# A lower bound that keeps the on-site repulsion, by freezing one spin at a time: the π electrons of azete with its C1–C4 bond stretched to 2.10 Å

Azete (C₃H₃N, SMILES C1=CN=C1, with its heavy atoms numbered from the left), with its C1–C4 bond stretched from 1.53 to 2.10 Å. Bond lengths in Å: C1–C2 1.34; N–C4 1.25. We keep 4 electrons in 4 atom-centred combinations of RHF/6-31G* orbitals, and freeze the other 24. They are 1 = p(C1), 2 = p(C2), 3 = p(N), 4 = p(C4). Only the Coulomb integrals (pp|qq) are kept, and the mean field of the others is included in h.

H = Σ h_pq E_pq + ½ Σ (pq|rs) (E_pq E_rs − δ_qr E_ps), where E_pq = a†_p↑ a_q↑ + a†_p↓ a_q↓. It is defined by these rounded integrals, in millihartree, with h_pq = h_qp and (pq|rs) = (qp|rs) = (rs|pq). Any others are zero.
h11 = −1166, h22 = −1293, h33 = −1432, h44 = −1224, h12 = −148, h13 = 13, h14 = −39, h23 = −123, h24 = −5, h34 = −166
(11|11) = 610, (11|22) = 336, (11|33) = 223, (11|44) = 232, (22|22) = 625, (22|33) = 325, (22|44) = 233, (33|33) = 745, (33|44) = 365, (44|44) = 620

Proved bounds are rounded outwards, gaps and percentages come from the printed bounds, and a number after “at most” is rounded up. Means, estimates and other approximate numbers below are rounded one at a time, so a list of them can miss its exact total in the last digit, and one that shows as zero may just be small.

The aim is to bound the lowest energy E of 4 electrons from below, by an argument whose matrices have only one row for each orbital. Write n1 = E_11, T12 = E_12 + E_21 and so on, and |A|² = A†A.

## A trial state

For an upper bound use a Gutzwiller state ψ. Start from the determinant with these molecular orbitals, given as unnormalized combinations of orbitals 1 to 4:
two electrons in each of (−1, 2, 15, 20) and (20, 13, 1, −1)
Expand it in occupations of the original orbitals, and multiply each term by g_p for every doubly occupied p, with g = (0.4, 1, 1, 0.4).
Summing exactly over its 36 determinants gives, for the occupations and the main hops,
⟨n1⟩ ≈ 0.99, ⟨n2⟩ ≈ 1.02, ⟨n3⟩ ≈ 1.09, ⟨n4⟩ ≈ 0.90, ⟨T12⟩ ≈ 1.78, ⟨T23⟩ ≈ 0.31, ⟨T34⟩ ≈ 1.78
The one-electron part of H has the mean −5724.6 and the repulsion 1908.4, both rounded up, so E ≤ −3816.2.

## Dropping the fluctuations

Measure the charges from round values near their means, δn = n − (1, 1, 1.1, 0.9), and let W = ½ Σ (pp|qq) δn_p δn_q, summed over all p and q. Then
H − W = −3037.975 − 70.9 n1 − 77.3 n2 − 108.5 n3 − 109.5 n4 − 148 T12 + 13 T13 − 39 T14 − 123 T23 − 5 T24 − 166 T34
Call the matrix of this one-electron operator F. Its eigenvalues, rounded down and checked exactly, are −336.7, −171.7, −14.2 and 156.1. The Coulomb matrix (pp|qq) is positive definite, so dropping W and filling the lowest levels gives Onsager's bound, E ≥ −3037.975 − 2·336.7 − 2·171.7 = −4054.775.

That is about 238.6 below the upper bound, and ⟨W⟩ in ψ accounts for 177.0 of it, because hopping keeps the charges fluctuating:
⟨δn1²⟩ ≈ 0.29, ⟨δn2²⟩ ≈ 0.30, ⟨δn3²⟩ ≈ 0.30, ⟨δn4²⟩ ≈ 0.29

## How much on-site repulsion can be kept

The next argument can handle on-site terms ½ u_p δn_p², so take as much of them out of W as leaves the rest a sum of squares. Then Σ u_p c_p² can't exceed Σ (pp|qq) c_p c_q for any charges c that add up to zero. The tightest limits from moving one charge between two orbitals, along with the tightest for each orbital, are
u1 + u2 ≤ 563, u2 + u3 ≤ 720, u3 + u4 ≤ 635
W is smallest on a pattern of charges near c = (−1, 1, −1, 1), which gives the limit u1 + u2 + u3 + u4 ≤ 996.
Each unit of u_p gains about ½ ⟨δn_p²⟩, and the estimates here use unrounded values. Equal values can go up to about 245, for an estimated gain of 143. By this estimate, it is better to spend where the fluctuation is largest for its coefficient in these limits. Within the limits from every possible c, we maximize a weighted sum of the √(u_p + ū), where ū is the limit for equal values. We try weighting by the fluctuations, and then by how fast each u_p raises the next argument's bound, and keep the u with the higher bound. Tuning numerically gives
u = (232, 228, 268, 260), with an estimated gain of 144.
The δn add up to zero, so eliminate δn4 from W′ = W − ½ Σ u_p δn_p² and complete the square in each of the others in turn. The weights are about 137, 48 and 2.4, all positive, so W′ ≥ 0, and dropping it leaves a Hubbard model.

## Freezing one spin at a time

Let z_p = n_p − 1 and s_pσ = 2 a†_pσ a_pσ − 1, which is ±1. Then ½ u_p z_p² = Δ_p (1 + s_p↑ s_p↓), with Δ = u/4. Following Langer and Mattis, give half of this interaction to each spin. The up electrons then move in a potential ±Δ_p that the down electrons set:
K↑ = Σ M_pq (a†_p↑ a_q↑ − ½ δ_pq), with M_pq = f_pq + δ_pq Δ_p s_p↓,
and likewise for K↓. Off the diagonal, f = F. On it, f_pp = F_pp − u_p z̄_p − μ − v_p, where z̄ = z − δn is roughly the mean of z, and μ is a chemical potential, which is tuned, and usually puts zero between the filled and empty eigenvalues of f, or near a half-filled one. The terms v_p z_p are held back to cancel ones that the squares will produce, so v is adjusted to match those, both before and after the squares are rounded. Take
Δ = (58, 57, 67, 65)
z̄ = (0, 0, 0.1, −0.1)
μ = −92
v = (0.1, 0.7, −6.3, 8.5)
Then f has the diagonal (21, 14, −37, 0). The constant gains tr F + Σ Δ + ½ Σ u z̄² + μ Σ z, and becomes −3037.975 − 366.2 + 247 + 2.64 = −3154.535. So
H ≥ K↑ + K↓ − 3154.535 + 0.1 z1 + 0.7 z2 − 6.3 z3 + 8.5 z4

For two vectors χ and φ, let C = Σ χ_p a_p↑ and B = Σ (Mφ)_p a_p↑. The s_p↓ commute with every a_q↑, so B†B + BB† is just |Mφ|², and the terms with six fermion operators cancel between these two squares:
|wC + B|² + |wC† − B†|² = w² |χ|² + |Mφ|² + w ([C†, B] + [B†, C])
If the χ and φ run over dual bases, the commutators add up to 4K↑. Since s² = 1, |Mφ|² = φ·Qφ + 2 Σ Δ_p φ_p (fφ)_p s_p↓, where Q = f² + Δ². So, dividing by 4w and adding the two spins,
K↑ + K↓ ≥ −Σ (w |χ|² + φ·Qφ/w)/2 − Σ r_p z_p, with r_p = Δ_p Σ φ_p (fφ)_p/w,
where the unlabelled sums run over the basis, and each member has its own w > 0. Call the first sum the cost. The lower triangle of Q, rounded, is
1: 27399
2: −6584, 40503
3: 24470, 1735, 48712
4: −2237, 26120, 6250, 33327

## Choosing the basis

The simplest choice makes χ = φ each orbital in turn, with w = √Q_pp. The cost is then about 166 + 201 + 221 + 183 = 771, which would give about −3926 if the terms in z still cancelled. That wastes the off-diagonal part of Q. Replacing the basis vector φ⁽ᵏ⁾ by φ⁽ᵏ⁾ − x φ⁽ʲ⁾, and χ⁽ʲ⁾ by χ⁽ʲ⁾ + x χ⁽ᵏ⁾, keeps the bases dual. To second order it is best at x = Q_jk/(w_j (w_j + w_k)), where it gains Q_jk²/(2 w_j w_k (w_j + w_k)). These are the pairs with a Q_jk that is not rounded to zero, or the twelve largest if there are more, worked out from the unrounded Q.

| j, k | x | estimated gain |
| --- | --- | --- |
| 1, 2 | −0.11 | 1.8 |
| 1, 3 | 0.38 | 21.2 |
| 1, 4 | −0.04 | 0.2 |
| 2, 3 | 0.02 | 0.1 |
| 2, 4 | 0.34 | 24.2 |
| 3, 4 | 0.07 | 1.2 |

No basis can bring the cost below the trace of √Q, which is about 710. That is reached when Σ w χχᵀ = √Q, so take the χ from completing squares in √Q, which to first order gives the x above. We choose the basis before the last adjustment of v, and so with a Q slightly different from the one shown. The dual vectors φ form a triangular matrix. Round it to one decimal, move entries below its diagonal by 0.1 where that lowers the cost, and drop those that gain almost nothing. The χ are then the exact duals of the φ, and are shown rounded. Each w is near √(φ·Qφ/|χ|²), and each cost (w |χ|² + φ·Qφ/w)/2 is rounded up.

| φ | χ | φ·Qφ | w | cost |
| --- | --- | --- | --- | --- |
| (1, 0, 0, 0) | (1, −0.1, 0.49, 0.01) | 27399 | 148 | 185.1 |
| (0.1, 1, 0, 0) | (0, 1, 0.1, 0.41) | 39460 | 183 | 215.7 |
| (−0.5, −0.1, 1, 0) | (0, 0, 1, 0.1) | 30491 | 174 | 175.5 |
| (0, −0.4, −0.1, 1) | (0, 0, 0, 1) | 18287 | 135 | 135.3 |

They give r ≈ (0.7, 1.1, −6.4, 9.0). Since |z_p| ≤ 1, what is left of Σ (v_p − r_p) z_p is at least −1.6. Hence
E ≥ −3154.535 − 185.1 − 215.7 − 175.5 − 135.3 − 1.6 = −3867.735
which closes 78% of the gap between Onsager's bound and the upper bound.

## Where the slack is

The lower bound is at most 51.6 below the upper bound. Evaluating each nonnegative part in ψ shows where that slack lies.

| part | slack |
| --- | --- |
| W′, the repulsion that was dropped | 32.6 |
| the squares of the first row | 2.8 |
| the squares of the second row | 6.5 |
| the squares of the third row | 6.4 |
| the squares of the fourth row | 1.4 |
| rounding, and the leftover terms in z | 1.8 |
| rounding of the total and of the rows above | 0.1 |

## Result

So, rounding outwards, −3867.8 ≤ E ≤ −3816.2 is proved for this Hamiltonian. The window is 51.6 millihartree wide. Diagonalizing in floating point gives E ≈ −3818.6, which isn't part of the proof.

# The same method for two S–O σ bonds of the sulfite ion with its O1–S, S–O3 and S–O4 bonds stretched to 1.75 Å

The sulfite ion (O₃S²⁻, SMILES O=S([O-])[O-], with its heavy atoms numbered from the left), with its O1–S, S–O3 and S–O4 bonds stretched from 1.56 to 1.75 Å. We keep 4 electrons in 4 atom-centred combinations of RHF/6-31G orbitals, and freeze the other 38. They are 1 = sp(S→O3), 2 = sp(O3→S), 3 = sp(S→O4), 4 = sp(O4→S). Only the Coulomb integrals (pp|qq) and the larger exchange integrals (pq|pq) are kept, and the mean field of the others is included in h.

H = Σ h_pq E_pq + ½ Σ (pq|rs) (E_pq E_rs − δ_qr E_ps), where E_pq = a†_p↑ a_q↑ + a†_p↓ a_q↓. It is defined by these rounded integrals, in millihartree, with h_pq = h_qp and (pq|rs) = (qp|rs) = (rs|pq). Any others are zero.
h11 = −1242, h22 = −1168, h33 = −1242, h44 = −1167, h12 = −302, h13 = −76, h14 = −30, h23 = −30, h24 = −1, h34 = −301
(11|11) = 575, (11|22) = 403, (11|33) = 479, (11|44) = 301, (22|22) = 862, (22|33) = 301, (22|44) = 221, (33|33) = 575, (33|44) = 403, (44|44) = 861
(13|13) = 47

The aim is to bound the lowest energy E of 4 electrons from below, by an argument whose matrices have only one row for each orbital.

## A trial state

For an upper bound use a Gutzwiller state ψ. Start from the determinant with these molecular orbitals, given as unnormalized combinations of orbitals 1 to 4:
two electrons in each of (15, 20, 1, −1) and (1, −1, 15, 20)
Expand it in occupations of the original orbitals, and multiply each term by g_p for every doubly occupied p, with g = (1, 0.6, 1, 0.6).
Summing exactly over its 36 determinants gives, for the occupations and the main hops,
⟨n1⟩ ≈ 0.98, ⟨n2⟩ ≈ 1.02, ⟨n3⟩ ≈ 0.98, ⟨n4⟩ ≈ 1.02, ⟨T12⟩ ≈ 1.92, ⟨T13⟩ ≈ 0.23, ⟨T34⟩ ≈ 1.92
The one-electron part of H has the mean −5992.5 and the repulsion 2318.8, both rounded up, so E ≤ −3673.7.

## Dropping the fluctuations

Measure the charges from round values near their means, δn = n − (1, 1, 1, 1), and let W = ½ Σ (pp|qq) δn_p δn_q, summed over all p and q. Each exchange integral contributes ½ (pq|pq)(T_pq² − n_p − n_q) to H. Centre its square in the same way, and let
X = 23.5(T13 − 0.2)²
Then
H − W − X = −3545.44 + 205 n1 + 188 n2 + 205 n3 + 188.5 n4 − 302 T12 − 66.6 T13 − 30 T14 − 30 T23 − T24 − 301 T34
Its eigenvalues, rounded down and checked exactly, are −169.6, −44.2, 495.2 and 505. The Coulomb matrix (pp|qq) is positive definite, so dropping W and X and filling the lowest levels gives Onsager's bound, E ≥ −3545.44 − 2·169.6 − 2·44.2 = −3973.04.

That is about 299.3 below the upper bound, and ⟨W⟩ in ψ accounts for 237.8 of it, because hopping keeps the charges fluctuating:
⟨δn1²⟩ ≈ 0.38, ⟨δn2²⟩ ≈ 0.38, ⟨δn3²⟩ ≈ 0.38, ⟨δn4²⟩ ≈ 0.38

## How much on-site repulsion can be kept

The next argument can handle on-site terms ½ u_p δn_p², so take as much of them out of W as leaves the rest a sum of squares. Then Σ u_p c_p² can't exceed Σ (pp|qq) c_p c_q for any charges c that add up to zero. The tightest limits from moving one charge between two orbitals, along with the tightest for each orbital, are
u1 + u2 ≤ 631, u1 + u3 ≤ 192, u3 + u4 ≤ 630
W is smallest on a pattern of charges near c = (−5, 1, 5, −1), which gives the limit 25 u1 + u2 + 25 u3 + u4 ≤ 4041.
Equal values can go up to about 78, for an estimated gain of 58. Tuning numerically gives
u = (28, 484, 28, 484), with an estimated gain of 192.
With these values, the rest of W is smallest on a pattern of charges near c = (−3, 2, 3, −2), which gives the limit 9 u1 + 4 u2 + 9 u3 + 4 u4 ≤ 4404.
The δn add up to zero, so eliminate δn4 from W′ = W − ½ Σ u_p δn_p² and complete the square in each of the others in turn. The weights are about 161, 53 and 1.5, all positive, so W′ ≥ 0, and dropping it leaves a Hubbard model.

## Freezing one spin at a time

Take
Δ = (7, 121, 7, 121)
z̄ = (0, 0, 0, 0)
μ = 215
v = (0, −8, 0, −6.5)
Then f has the diagonal (−10, −19, −10, −20). The constant gains tr F + Σ Δ + ½ Σ u z̄² + μ Σ z, and becomes −3545.44 + 786.5 + 256 = −2502.94. So
H ≥ K↑ + K↓ − 2502.94 − 8 z2 − 6.5 z4

The lower triangle of Q, rounded, is
1: 96689
2: 10786, 107107
3: 19422, 21284, 96086
4: 21249, 18129, 11058, 106543

## Choosing the basis

The simplest choice makes χ = φ each orbital in turn, with w = √Q_pp. The cost is then about 311 + 327 + 310 + 326 = 1274, which would give about −3777 if the terms in z still cancelled. That wastes the off-diagonal part of Q. These are the pairs with a Q_jk that is not rounded to zero, or the twelve largest if there are more, worked out from the unrounded Q.

| j, k | x | estimated gain |
| --- | --- | --- |
| 1, 2 | 0.05 | 0.9 |
| 1, 3 | 0.10 | 3.2 |
| 1, 4 | 0.11 | 3.5 |
| 2, 3 | 0.10 | 3.5 |
| 2, 4 | 0.08 | 2.4 |
| 3, 4 | 0.06 | 0.9 |

No basis can bring the cost below the trace of √Q, which is about 1262. That is reached when Σ w χχᵀ = √Q, so take the χ from completing squares in √Q, which to first order gives the x above.

| φ | χ | φ·Qφ | w | cost |
| --- | --- | --- | --- | --- |
| (1, 0, 0, 0) | (1, 0, 0.1, 0.1) | 96689 | 308 | 314.1 |
| (0, 1, 0, 0) | (0, 1, 0.1, 0.1) | 107107 | 324 | 330.6 |
| (−0.1, −0.1, 1, 0) | (0, 0, 1, 0) | 90198 | 300 | 300.4 |
| (−0.1, −0.1, 0, 1) | (0, 0, 0, 1) | 100921 | 318 | 317.7 |

They give r ≈ (−0.1, −8.4, 0.0, −6.4). Since |z_p| ≤ 1, what is left of Σ (v_p − r_p) z_p is at least −0.6. Hence
E ≥ −2502.94 − 314.1 − 330.6 − 300.4 − 317.7 − 0.6 = −3766.34
which closes 69% of the gap between Onsager's bound and the upper bound.

## Where the slack is

The lower bound is at most 92.7 below the upper bound.

| part | slack |
| --- | --- |
| W′, the repulsion that was dropped | 45.4 |
| X, the exchange squares | 23.3 |
| the squares of the first row | 8.3 |
| the squares of the second row | 3.1 |
| the squares of the third row | 8.1 |
| the squares of the fourth row | 3.5 |
| rounding, and the leftover terms in z | 0.8 |
| rounding of the total and of the rows above | 0.2 |

## Result

So, rounding outwards, −3766.4 ≤ E ≤ −3673.7 is proved for this Hamiltonian. The window is 92.7 millihartree wide. Diagonalizing in floating point gives E ≈ −3675.2, which isn't part of the proof.

# The same method for two S–O σ bonds of the sulfite ion with its O1–S, S–O3 and S–O4 bonds stretched to 2.05 Å

The sulfite ion (O₃S²⁻, SMILES O=S([O-])[O-], with its heavy atoms numbered from the left), with its O1–S, S–O3 and S–O4 bonds stretched from 1.56 to 2.05 Å. We keep 4 electrons in 4 atom-centred combinations of RHF/6-31G orbitals, and freeze the other 38. They are 1 = sp(S→O3), 2 = p(O3→S), 3 = sp(S→O4), 4 = p(O4→S). Only the Coulomb integrals (pp|qq) and the larger exchange integrals (pq|pq) are kept, and the mean field of the others is included in h.

H = Σ h_pq E_pq + ½ Σ (pq|rs) (E_pq E_rs − δ_qr E_ps), where E_pq = a†_p↑ a_q↑ + a†_p↓ a_q↓. It is defined by these rounded integrals, in millihartree, with h_pq = h_qp and (pq|rs) = (qp|rs) = (rs|pq). Any others are zero.
h11 = −1191, h22 = −855, h33 = −1191, h44 = −855, h12 = −173, h13 = −60, h14 = −12, h23 = −12, h24 = −2, h34 = −173
(11|11) = 547, (11|22) = 336, (11|33) = 456, (11|44) = 252, (22|22) = 817, (22|33) = 252, (22|44) = 175, (33|33) = 547, (33|44) = 336, (44|44) = 817
(13|13) = 43

The aim is to bound the lowest energy E of 4 electrons from below, by an argument whose matrices have only one row for each orbital.

## A trial state

For an upper bound use a Gutzwiller state ψ. Start from the determinant with these molecular orbitals, given as unnormalized combinations of orbitals 1 to 4:
two electrons in each of (18, 20, 1, −1) and (1, −1, 18, 20)
Expand it in occupations of the original orbitals, and multiply each term by g_p for every doubly occupied p, with g = (1, 0.4, 1, 0.4).
Summing exactly over its 36 determinants gives, for the occupations and the main hops,
⟨n1⟩ ≈ 1.20, ⟨n2⟩ ≈ 0.80, ⟨n3⟩ ≈ 1.20, ⟨n4⟩ ≈ 0.80, ⟨T12⟩ ≈ 1.78, ⟨T13⟩ ≈ 0.20, ⟨T34⟩ ≈ 1.78
The one-electron part of H has the mean −4854.0 and the repulsion 2072.9, both rounded up, so E ≤ −2781.1.

## Dropping the fluctuations

Measure the charges from round values near their means, δn = n − (1.2, 0.8, 1.2, 0.8), and let W = ½ Σ (pp|qq) δn_p δn_q, summed over all p and q. Each exchange integral contributes ½ (pq|pq)(T_pq² − n_p − n_q) to H. Centre its square in the same way, and let
X = 21.5(T13 − 0.2)²
Then
H − W − X = −3209.02 + 188 n1 + 235.7 n2 + 188 n3 + 235.7 n4 − 173 T12 − 51.4 T13 − 12 T14 − 12 T23 − 2 T24 − 173 T34
Its eigenvalues, rounded down and checked exactly, are −6.2, 77.5, 376.4 and 399.5. The Coulomb matrix (pp|qq) is positive definite, so dropping W and X and filling the lowest levels gives Onsager's bound, E ≥ −3209.02 − 2·6.2 + 2·77.5 = −3066.42.

That is about 285.3 below the upper bound, and ⟨W⟩ in ψ accounts for 203.7 of it, because hopping keeps the charges fluctuating:
⟨δn1²⟩ ≈ 0.30, ⟨δn2²⟩ ≈ 0.29, ⟨δn3²⟩ ≈ 0.30, ⟨δn4²⟩ ≈ 0.29

## How much on-site repulsion can be kept

The next argument can handle on-site terms ½ u_p δn_p², so take as much of them out of W as leaves the rest a sum of squares. Then Σ u_p c_p² can't exceed Σ (pp|qq) c_p c_q for any charges c that add up to zero. The tightest limits from moving one charge between two orbitals, along with the tightest for each orbital, are
u1 + u2 ≤ 692, u1 + u3 ≤ 182, u3 + u4 ≤ 692
W is smallest on a pattern of charges near c = (5, −1, −5, 1), which gives the limit 25 u1 + u2 + 25 u3 + u4 ≤ 4154.
Equal values can go up to about 78, for an estimated gain of 46. Tuning numerically gives
u = (32, 512, 32, 512), with an estimated gain of 160.
With these values, the rest of W is smallest on a pattern of charges near c = (3, −2, −3, 2), which gives the limit 9 u1 + 4 u2 + 9 u3 + 4 u4 ≤ 4758.
The δn add up to zero, so eliminate δn4 from W′ = W − ½ Σ u_p δn_p² and complete the square in each of the others in turn. The weights are about 158, 58 and 4.6, all positive, so W′ ≥ 0, and dropping it leaves a Hubbard model.

## Freezing one spin at a time

Take
Δ = (8, 128, 8, 128)
z̄ = (0.2, −0.2, 0.2, −0.2)
μ = 218
v = (−2.4, 35.1, −2.4, 32.1)
Then f has the diagonal (−34, 85, −34, 88). The constant gains tr F + Σ Δ + ½ Σ u z̄² + μ Σ z, and becomes −3209.02 + 847.4 + 272 + 21.76 = −2067.86. So
H ≥ K↑ + K↓ − 2067.86 − 2.4 z1 + 35.1 z2 − 2.4 z3 + 32.1 z4

The lower triangle of Q, rounded, is
1: 33935
2: −8182, 53686
3: 7647, 8626, 33935
4: 8590, 3806, −8701, 54205

## Choosing the basis

The simplest choice makes χ = φ each orbital in turn, with w = √Q_pp. The cost is then about 184 + 232 + 184 + 233 = 833, which would give about −2901 if the terms in z still cancelled. That wastes the off-diagonal part of Q. These are the pairs with a Q_jk that is not rounded to zero, or the twelve largest if there are more, worked out from the unrounded Q.

| j, k | x | estimated gain |
| --- | --- | --- |
| 1, 2 | −0.11 | 1.9 |
| 1, 3 | 0.11 | 2.3 |
| 1, 4 | 0.11 | 2.1 |
| 2, 3 | 0.09 | 2.1 |
| 2, 4 | 0.04 | 0.3 |
| 3, 4 | −0.11 | 2.1 |

No basis can bring the cost below the trace of √Q, which is about 819. That is reached when Σ w χχᵀ = √Q, so take the χ from completing squares in √Q, which to first order gives the x above.

| φ | χ | φ·Qφ | w | cost |
| --- | --- | --- | --- | --- |
| (1, 0, 0, 0) | (1, −0.1, 0.19, 0.15) | 33935 | 178 | 190.5 |
| (0.1, 1, 0, 0) | (0, 1, 0.1, 0.08) | 52389 | 227 | 230.8 |
| (−0.2, −0.1, 1, 0) | (0, 0, 1, −0.2) | 30718 | 172 | 178.8 |
| (−0.2, −0.1, 0.2, 1) | (0, 0, 0, 1) | 48495 | 220 | 220.3 |

They give r ≈ (−1.9, 35.9, −2.3, 32.6). Since |z_p| ≤ 1, what is left of Σ (v_p − r_p) z_p is at least −1.9. Hence
E ≥ −2067.86 − 190.5 − 230.8 − 178.8 − 220.3 − 1.9 = −2890.16
which closes 62% of the gap between Onsager's bound and the upper bound.

## Where the slack is

The lower bound is at most 109.1 below the upper bound.

| part | slack |
| --- | --- |
| W′, the repulsion that was dropped | 44.0 |
| X, the exchange squares | 20.5 |
| the squares of the first row | 12.8 |
| the squares of the second row | 7.3 |
| the squares of the third row | 13.8 |
| the squares of the fourth row | 8.4 |
| rounding, and the leftover terms in z | 2.2 |
| rounding of the total and of the rows above | 0.1 |

## Result

So, rounding outwards, −2890.2 ≤ E ≤ −2781.1 is proved for this Hamiltonian. The window is 109.1 millihartree wide. Diagonalizing in floating point gives E ≈ −2783.4, which isn't part of the proof.